Moment hierarchy for the spin-1/2 Heisenberg model on a modulated honeycomb lattice, J = (0.2, 0.5, 1)

Spins 1/2 sit on an infinite honeycomb lattice with a periodic pattern of couplings. Its 2D cell has eight sites (A1 to A6, B1, B2), and B1(−1,1) is B1 shifted by (−1,1) cells. Each cell's twelve bonds form three symmetry classes:
class 1, J₁ = 0.2: A1–A3, A2–A4, A5–A6 (making dimers)
class 2, J₂ = 0.5: A1–A2, A3–A6, A4–A5 (making dimers)
class 3, J₃ = 1: A1–B2, A2–B1, A3–B1(−1,1), A4–B2(0,−1), A5–B1(−1,0), A6–B2(−1,0) (making three-arm stars)
H = Σ J Sᵢ·Sⱼ counts each bond once, with ħ = 1. Bound the ground-state energy per site, e.

Bounds and proved ranges are rounded outwards (lower ends down, upper ends up). Gaps and percentages come from the printed numbers.

Let c₁, c₂, c₃ be the means of ⟨S·S⟩ over each class. Then e = 0.075 c₁ + 0.1875 c₂ + 0.75 c₃. Squares give a first bound. Their four-spin terms cancel by S×S = iS, and an unbonded pair is given its extreme S·S.
Let S be A1's spin, and L₁ the spin of A3, L₂ the spin of A2 and L₃ the spin of B2. For U = −1.9 S − 0.2 L₁ − 0.5 L₂ − 0.4 L₃ + iS×(0.3 L₁ + L₂ + 0.8 L₃) and V = 1 + S·(0.3 L₁ + L₂ + 0.8 L₃),
  0 ≤ U†·U + V² = 3.7075 + 2.29 S·L₁ + 5.7 S·L₂ + 4.88 S·L₃ + 0.1075 L₁² + 0.65 L₁·L₂ + 0.52 L₁·L₃ + L₂² + 1.6 L₂·L₃ + 0.64 L₃².
On average S·L₁ = c₁, S·L₂ = c₂, S·L₃ = c₃, L₁² = 0.75, L₁·L₂ ≤ 0.25, L₁·L₃ ≤ 0.25, L₂² = 0.75, L₂·L₃ ≤ 0.25 and L₃² = 0.75, so 2.29 c₁ + 5.7 c₂ + 4.88 c₃ ≥ −5.710625.
Let S be B1's spin, and L₃ the sum over A2, A3(1,−1), A5(1,0). For U = −2.5 S − 0.5 L₃ + iS×L₃ and V = 1.2 + S·L₃,
  0 ≤ U†·U + V² = 6.1275 + 7.9 S·L₃ + L₃².
On average S·L₃ = 3c₃ and L₃² ≤ 3.75, so 23.7 c₃ ≥ −9.8775.
Multiplying by 0.03289 and 0.02487 and adding gives e ≥ −0.43348 + R, with the remainder R = −0.00032 c₁ + 0.00003 c₂ + 0.00008 c₃ (rounded away from zero). Since c₁ ≤ 1/4, c₂ ≥ −3/4 and c₃ ≥ −3/4, R ≥ −0.00017. So e ≥ −0.4337.

Any state bounds e from above. These repeat a unit along the given cell vectors, perhaps with commuting or disjoint gates on top, so that interval arithmetic can evaluate them on the infinite lattice.
optimized unit | repeated by | e ≤
eight unentangled spins | (1,0) (0,1) | −0.2531
eight spins with 12 commuting gates exp(−iθSᶻSᶻ), one a bond, in local axes | (1,0) (0,1) | −0.3682
one 16-site cluster | (1,0) (1,−2) | −0.3731
one 16-site cluster joined by three 4-site gates | (1,0) (1,−2) | −0.3822

The matrix ⟨P†Q⟩ over any list of operators is positive semidefinite in every state. A ground state averaged over symmetries keeps its energy, so entries can be equated under translations and 6 point operations, and many vanish or coincide by spin symmetries and time reversal. Optimizing over the remaining entries, or moments, is a semidefinite program, whose dual certificate is verified in interval arithmetic. Lists are centred on A1 and B1, with 1 included, and reach is the sum of an operator's sites' distances from the centre, in bonds. For example, with A1, A3, A2 as sites 0 to 2, the matrix's real part, summed over components, includes
P \ Q | S₀ | S₁ | S₂ | iS₀×S₁ | iS₀×S₂
S₀ | 3/4 | c₁ | c₂ | −c₁ | −c₂
S₁ | c₁ | 3/4 | ⟨S₁·S₂⟩ | c₁ | 0
S₂ | c₂ | ⟨S₁·S₂⟩ | 3/4 | 0 | c₂
iS₀×S₁ | −c₁ | c₁ | 0 | 3/8 − (1/2)c₁ | (1/2)⟨S₁·S₂⟩
iS₀×S₂ | −c₂ | 0 | c₂ | (1/2)⟨S₁·S₂⟩ | 3/8 − (1/2)c₂

rung | operators added (how many at each centre) | moments | e ≥ | relative gap to −0.3822 | uncertified c₁, c₂, c₃ | seconds
1 | Sᵢ to reach 1 (4+4) | 7 | −0.7594 | 99% | −0.75, −0.75, −0.75 | <0.1
2 | Sᵢ to reach 5 (46+46) | 115 | −0.7594 | 99% | −0.75, −0.75, −0.75 | <0.1
3 | Sᵢ·Sⱼ on bonds to reach 7 (36+36) | 243 | −0.5309 | 39% | −0.52, −0.52, −0.52 | <0.1
4 | Sᵢ×Sⱼ on bonds to reach 5 (21+21) | 377 | −0.4109 | 7.5% | −0.23, −0.45, −0.41 | 0.1
5 | rank-2 SᵢSⱼ on bonds to reach 5 (21+21) | 377 | −0.4109 | 7.5% | −0.23, −0.45, −0.41 | 0.2
6 | products of spins two steps apart to reach 2 (27+27) | 773 | −0.4046 | 5.9% | −0.23, −0.45, −0.40 | 0.5
7 | three-spin products to reach 3 (36+36) | 1289 | −0.4000 | 4.7% | −0.24, −0.43, −0.40 | 1
8 | Sᵢ·Sⱼ on bonds to reach 11 (81+81); Sᵢ×Sⱼ on bonds to reach 9 (57+57); rank-2 SᵢSⱼ on bonds to reach 9 (57+57); products of spins two steps apart to reach 6 (162+162); three-spin products to reach 5 (48+48) | 4497 | −0.3963 | 3.7% | −0.22, −0.41, −0.40 | 36
Rank 2 is the symmetric traceless part of the tensor product, and pairs two steps apart get all three products. Three-spin products live on connected triples, as Sᵢ(Sⱼ·Sₖ) and Sᵢ·(Sⱼ×Sₖ). The levels of a two-arm star require c₁ + c₂ ≥ −1, but rungs 1, 2 and 3 have −1.50, −1.50 and −1.04. Rung 4 has −0.68.

Starting from rung 7's −0.4000, each group of operators is either dropped or extended by one shell, and the extensions' gains were used to choose rung 8:
operators | e ≥ if dropped | next reach (how many) | moments | e ≥ if extended
Sᵢ | −0.4030 | 6 (64+64) | 1588 | −0.3999
Sᵢ·Sⱼ on bonds | −0.4002 | 9 (57+57) | 1459 | −0.3998
Sᵢ×Sⱼ on bonds | −0.4031 | 7 (36+36) | 1571 | −0.3986
rank-2 SᵢSⱼ on bonds | −0.4000 | 7 (36+36) | 1571 | −0.4000
products of spins two steps apart | −0.4009 | 4 (81+81) | 1948 | −0.3987
three-spin products | −0.4046 | 5 (48+48) | 1674 | −0.3996
Dropping three-spin products costs most, 0.0046 or 26% of that rung's gap. Adding Sᵢ·Sⱼ on bonds gained 0.2285 at first, but only 0.0002 of that is lost by dropping them now.

Rung 8 raises the −0.4337 worked out above to −0.3963, with a separate certificate that isn't printed. So −0.3963 ≤ e ≤ −0.3822, which is 0.1291 to 0.1432 below the unentangled state's −0.2531. Quantum Monte Carlo on 800 sites at temperature 1/40 gives an uncertified −0.3867 ± 0.0001, 68% of the way from the lower bound to the upper. Minimizing and maximizing a mean under rung 7 and e ≤ −0.3822 bounds it too.
symmetry-averaged mean | rung 8, uncertified | best trial state | proved range
c₁ | −0.224 | −0.185 | −0.427 to 0.003
c₂ | −0.415 | −0.373 | −0.551 to −0.241
c₃ | −0.402 | −0.398 | −0.417 to −0.354
S·S on A1–A4 (2 steps) | 0.158 | not run | −0.096 to 0.232
S·S on A1–B1 (2 steps) | 0.181 | not run | 0.085 to 0.232
S·S on A1–A5 (3 steps) | −0.160 | not run | −0.386 to 0.218
S·S on A1–A5(1,0) (3 steps) | −0.209 | not run | not run
S·S on A1–A4(1,0) (4 steps) | 0.164 | not run | not run

At other values of J₂, rung 7 and a state with commuting gates, its repeating unit and angles chosen afresh for each row, give these bounds, beside the rung's uncertified means:
J₂ | e ≥ | e ≤ | relative gap | c₁ | c₂ | c₃ | S·S on A1–A4
−0.1 | −0.3337 | −0.3151 | 5.9% | −0.40 | −0.01 | −0.41 | −0.01
0.1 | −0.3462 | −0.3285 | 5.4% | −0.36 | −0.26 | −0.41 | 0.18
0.3 | −0.3700 | −0.3461 | 6.9% | −0.29 | −0.37 | −0.41 | 0.18
0.7 | −0.4335 | −0.3947 | 9.8% | −0.20 | −0.47 | −0.39 | 0.16
0.9 | −0.4696 | −0.4255 | 10% | −0.18 | −0.50 | −0.39 | 0.15
1.3 | −0.5476 | −0.4981 | 9.9% | −0.15 | −0.54 | −0.36 | 0.13